The ground-state spin of Fe₈ as a cubane with a dangling site on each vertex

All 8 sites are Fe³⁺ (s = 5/2). H = Σ J Sᵢ·Sⱼ over 10 bonds (model values, cm⁻¹):
J = 20 on 1–5, 2–6, 3–7, 4–8
J = 10 on 1–2, 1–3, 1–4, 2–3, 2–4, 3–4
Without diagonalizing, which total spin from 0 to 20 has the least energy E(S)? M is the total Sᶻ.

Bounds are rounded outwards (lower ones down, upper ones up). Differences and the percentage come from the printed bounds.

Lieb–Mattis fails on the loop 1–2–3–1, with its 3 antiferromagnetic bonds. A best collinear state turns 3, 4, 5, 6 down and frustrates 1–2, 3–4, for an energy −875 + 2×125 = −625 and |M| = 0.

S(A) sums the spins on the sites A, and a ⊗ b → c gives the sizes of two spins and of their sum. In a coupled state Sᵢ acts as gᵢS(A) (projection theorem), with g = 1 at first. Joining A to B adds the energy K times the product S(A)·S(B), where K = Σ J gᵢgⱼ over the bonds between them:
  Align S(1,6) to 5: g = 1/2.
  Align S(2,5) to 5: g = 1/2.
  Align S(3,8) to 5: g = 1/2.
  Align S(4,7) to 5: g = 1/2.
  S(3,8) with S(4,7), 5 ⊗ 5 → 0: product (0 − 30 − 30)/2 = −30, K = 10×(1/2)×(1/2) + 2×20×(1/2)×(1/2) = 12.5, energy −375.
  S(1,6) with S(2,5), 5 ⊗ 5 → 0: product (0 − 30 − 30)/2 = −30, K = 10×(1/2)×(1/2) + 2×20×(1/2)×(1/2) = 12.5, energy −375.
So min E ≤ −2×375 = −750, with S = 0. A matrix-product state certifies E(0) ≤ −798.39. Any sector with a lower bound above that is out.

Split H − 20M into solvable pieces, whose minima add up to a lower bound. M′ is a piece's own M:
  20 S₁·S₅ − 20M′ is least at 5/2 ⊗ 5/2 → 0: 20×(−8.75) − 20×0 = −175; likewise S₂·S₆, S₃·S₇ and S₄·S₈
  5 S(1,2,3,4)² is least at spin 0: 5×0 = 0
The pieces' fields total 20 on every site. Subtract the squares' s(s+1) terms, 175. The sum is −4×175 − 175 = −875, so at M = S, E(S) ≥ −875 + 20S. That reaches −798.39 at S ≈ 3.83, and excludes S ≥ 4.

A moment bound minimizes ⟨H⟩ requiring only ⟨O†O⟩ ≥ 0 for spin polynomials O of a given degree (at degree 3, scalars and vectors on connected sites), and that S² acts as S(S+1) in the moments used. Optimality adds two facts about a sector's lowest state: ⟨[H, Sᵢ·Sⱼ×Sₖ]⟩ = 0, and ⟨[O, [H, O]]⟩ ≥ 0 for O = Σ c Sᵢ·Sⱼ. Certified bounds on E(S) (costs are for S = 0), with a dash where one wasn't run:
S | multiplets | degree 1 (4 moments, <0.1 s) ≥ | degree 2 (36, <0.1 s) ≥ | + optimality (36, 0.1 s) ≥ | + degree 3 (94, 0.2 s) ≥ | trial ≤
0 | 2666 | −875.01 | −805.19 | −804.73 | −799.23 | −798.39
1 | 7700 | −869.99 | −799.17 | −798.45 | −793.47 | −784.02
2 | 11,900 | −859.84 | −786.97 | – | – | –
3 | 14,875 | −844.36 | −768.31 | – | – | –
4 | 16,429 | −823.23 | −742.81 | – | – | –
The spins not listed are already excluded.

Degree 1 removes none; degree 2 removes S = 2 and 3; optimality removes none; degree 3 removes S = 1. E(0) is enclosed to 0.84 cm⁻¹ (0.11% of 798.39). So the ground state has S = 0, as the collinear state suggests. The lowest level of another spin lies between −793.47 + 798.39 = 4.92 and −784.02 + 799.23 = 15.21 cm⁻¹ higher.

Uncertified, symmetrized ⟨Sᵢ·Sⱼ⟩ at S = 0 in the last relaxation (trial state in brackets), for one bond of each symmetry class: −2.16 (−2.14) on 1–2, −8.37 (−8.38) on 1–5.